How a Zeeman field on C5 polarizes the rest of p-xylylene

p-Xylylene, C₈H₈, is the planar ring C(CH₂)–CH–CH–C(CH₂)–CH–CH, numbered 1 to 6 in that order, with C7 on C1 and C8 on C4. The ring atoms lie on a circle in the yz plane, with z pointing from its centre to C1 and numbers increasing from +z towards +y, and outside bonds are radial (120° angles within substituents). Its bonds, and their symmetric copies, are C1–C2 = 1.46, C2–C3 = 1.36, C1–C7 = 1.36 and C–H = 1.09 Å. Ĥ is the Coulomb Hamiltonian of 8 π electrons (48 more are frozen) in 8 orbitals: π₁² π₂² π₃² π₄² of Hartree–Fock (RHF) in cc-pVDZ, and the 4 virtual π combinations closest to the STO-3G space. Its rounded integrals define a finite-basis problem, not the continuum one. Energies are in Eh, with totals counted from E(RHF) = −307.572 Eh. The Fock levels are π₁ −0.508 (17% each on C1 and C4), π₂ −0.406 (25% each on C1 and C4), π₃ −0.363, π₄ −0.267 (27% each on C7 and C8), π₅ 0.145 (25% each on C7 and C8), π₆ 0.267, π₇ 0.329 (27% each on C1 and C4) and π₈ 0.476 (18% each on C1 and C4). Percentages are uncertified weights of orbitals on atoms and, below, of vectors in excitations i → a of the RHF determinant (only the largest are listed).

ψ is the lowest of 480 ¹Ag states (in D₂h), with energy E₀. Let O_b be the π spin S_z on atom b, in Löwdin-orthogonalized projections of the valence STO-3G functions. Adding −εO_a to Ĥ, where a is C5, changes ⟨O_b⟩ by εR_b to first order. Bound R_b, first when b is C2. Bounds are rounded outwards. Widths are taken from the printed bounds; other table entries, intermediate steps and diagnostics use unrounded values.

As an exception, the self-response's ratio to the uncoupled one comes from the printed numbers. Its range is rounded outwards.

R_b = 2⟨f|K⁻¹|g⟩, where K = Ĥ − E₀, and f and g are O_aψ and O_bψ, both triplets. An untimed diagonalization, then verified, supplies ψ and the gap in K ⪰ Δ for each symmetry in which f has a part:
symmetry | states | lowest state | Δ | f consists of | ‖f‖ | ‖g‖ | ⟨f, g⟩
³Ag | 580 | 47% π₂ → π₅ | 0.211 | 25% π₁ → π₇ and 24% π₂ → π₈ | 0.0761 | 0.0761 | 0.0058
³B₃g | 588 | 43% π₃ → π₅ | 0.194 | 27% π₁ → π₆ and 25% π₃ → π₈ | 0.2724 | 0.2724 | 0.0742
³B₁u | 596 | 74% π₄ → π₅ | 0.127 | 48% π₃ → π₆ and 14% π₁ → π₈ | 0.2799 | 0.2799 | −0.0783
³B₂u | 588 | 21% π₃ π₄ → π₅² | 0.329 | 41% π₃ → π₇ and 40% π₂ → π₆ | 0.0798 | 0.0798 | −0.0064

For any x and y, with residuals r = f − Kx and s = g − Ky, J = ⟨f, y⟩ + ⟨x, s⟩ is off by ⟨r|K⁻¹|s⟩. As ‖2K⁻¹ − 1/Δ‖ ≤ 1/Δ, R_b lies in 2J + (⟨r, s⟩ ± ‖r‖‖s‖)/Δ, summed over symmetries (Barnsley–Robinson). With x = y = 0 this is (0.005795 ± 0.07613×0.07613)/0.211 + (0.07421 ± 0.2724×0.2724)/0.194 + (−0.07834 ± 0.2799×0.2799)/0.127 + (−0.006370 ± 0.07981×0.07981)/0.329 ≈ [−1.28, 0.82]. Taking x = f/ω, with f's mean excitation energy ω = 0.463, 0.257, 0.243 and 0.414, and y likewise, gives −0.0731 + (0.0006645 ± 0.02578×0.02578)/0.211 + (0.01625 ± 0.1275×0.1275)/0.194 + (−0.02103 ± 0.1450×0.1450)/0.127 + (−0.0004687 ± 0.02165×0.02165)/0.329 ≈ [−0.41, 0.11]. Later rows make J stationary in larger spaces: the span of O_cψ over all atoms c, or excitations of the determinant. Widths are relative to the uncertified R_b = −0.113.
x and y | dimension | ms | 2J | centre shift | ± | R_b | relative width | R_a
x = y = 0 | 0 | 13 | 0 | −0.226 | 1.046 | [−1.28, 0.82] | 1860% | [0.00, 2.10]
x ∝ f, y ∝ g | 4 | 18 | −0.073 | −0.08 | 0.254 | [−0.41, 0.11] | 460% | [1.27, 1.79]
span of all O_cψ | 7 | 18 | −0.185 | 0.063 | 0.108 | [−0.24, −0.01] | 204% | [1.39, 1.62]
singles | 16 | 30 | −0.049 | −0.34 | 1.219 | [−1.61, 0.83] | 2160% | [0.93, 3.38]
up to doubles | 172 | 22 | −0.045 | −0.338 | 1.212 | [−1.60, 0.83] | 2150% | [0.98, 3.41]
up to triples | 748 | 27 | −0.107 | −0.069 | 0.222 | [−0.40, 0.05] | 398% | [1.44, 1.89]
up to quadruples | 1604 | 48 | −0.107 | −0.067 | 0.181 | [−0.36, 0.01] | 327% | [1.45, 1.82]
up to quintuples | 2180 | 73 | −0.1128 | −0.0016 | 0.0056 | [−0.121, −0.108] | 12% | [1.487, 1.499]

2J is no bound off the diagonal: it is too high in the row 'x ∝ f, y ∝ g' and too low in 'span of all O_cψ'. Pooling the symmetries, with one gap and total norms, would make the doubles' interval 1.2 times as wide. The 7 vectors made from the correlated ψ give an interval 11 times narrower than the 172 excitations of the determinant.

For all atoms, beside the uncertified sum over uncoupled RHF orbitals:
b | bonds from C5 | ⟨f, g⟩ | uncoupled | x ∝ f, y ∝ g | span of all O_cψ | up to quintuples | first of all the trial spaces to fix the sign
C5 | 0 | 0.1647 | 0.376 | [1.27, 1.79] | [1.39, 1.62] | [1.487, 1.499] | x ∝ f, y ∝ g
C4 | 1 | −0.0220 | −0.021 | [−0.44, −0.06] | [−0.251, −0.195] | [−0.2274, −0.2196] | x ∝ f, y ∝ g
C6 | 1 | −0.1404 | −0.309 | [−1.67, −1.15] | [−1.49, −1.27] | [−1.376, −1.364] | x ∝ f, y ∝ g
C1 | 2 | 0.0090 | 0.005 | [0.05, 0.44] | [0.207, 0.263] | [0.2321, 0.2400] | x ∝ f, y ∝ g
C3 | 2 | 0.0036 | 0.0004 | [−0.11, 0.40] | [0.00, 0.23] | [0.101, 0.113] | up to quintuples
C8 | 2 | 0.0117 | 0.010 | [0.14, 0.53] | [0.304, 0.390] | [0.350, 0.363] | x ∝ f, y ∝ g
C2 | 3 | −0.0047 | −0.006 | [−0.41, 0.11] | [−0.24, −0.01] | [−0.121, −0.108] | span of all O_cψ
C7 | 3 | −0.0219 | −0.055 | [−0.65, −0.26] | [−0.520, −0.433] | [−0.491, −0.479] | x ∝ f, y ∝ g

The signs provably alternate with the number of bonds. By the best bounds on R_a, the self-response is 3.95 to 3.99 times the uncoupled one.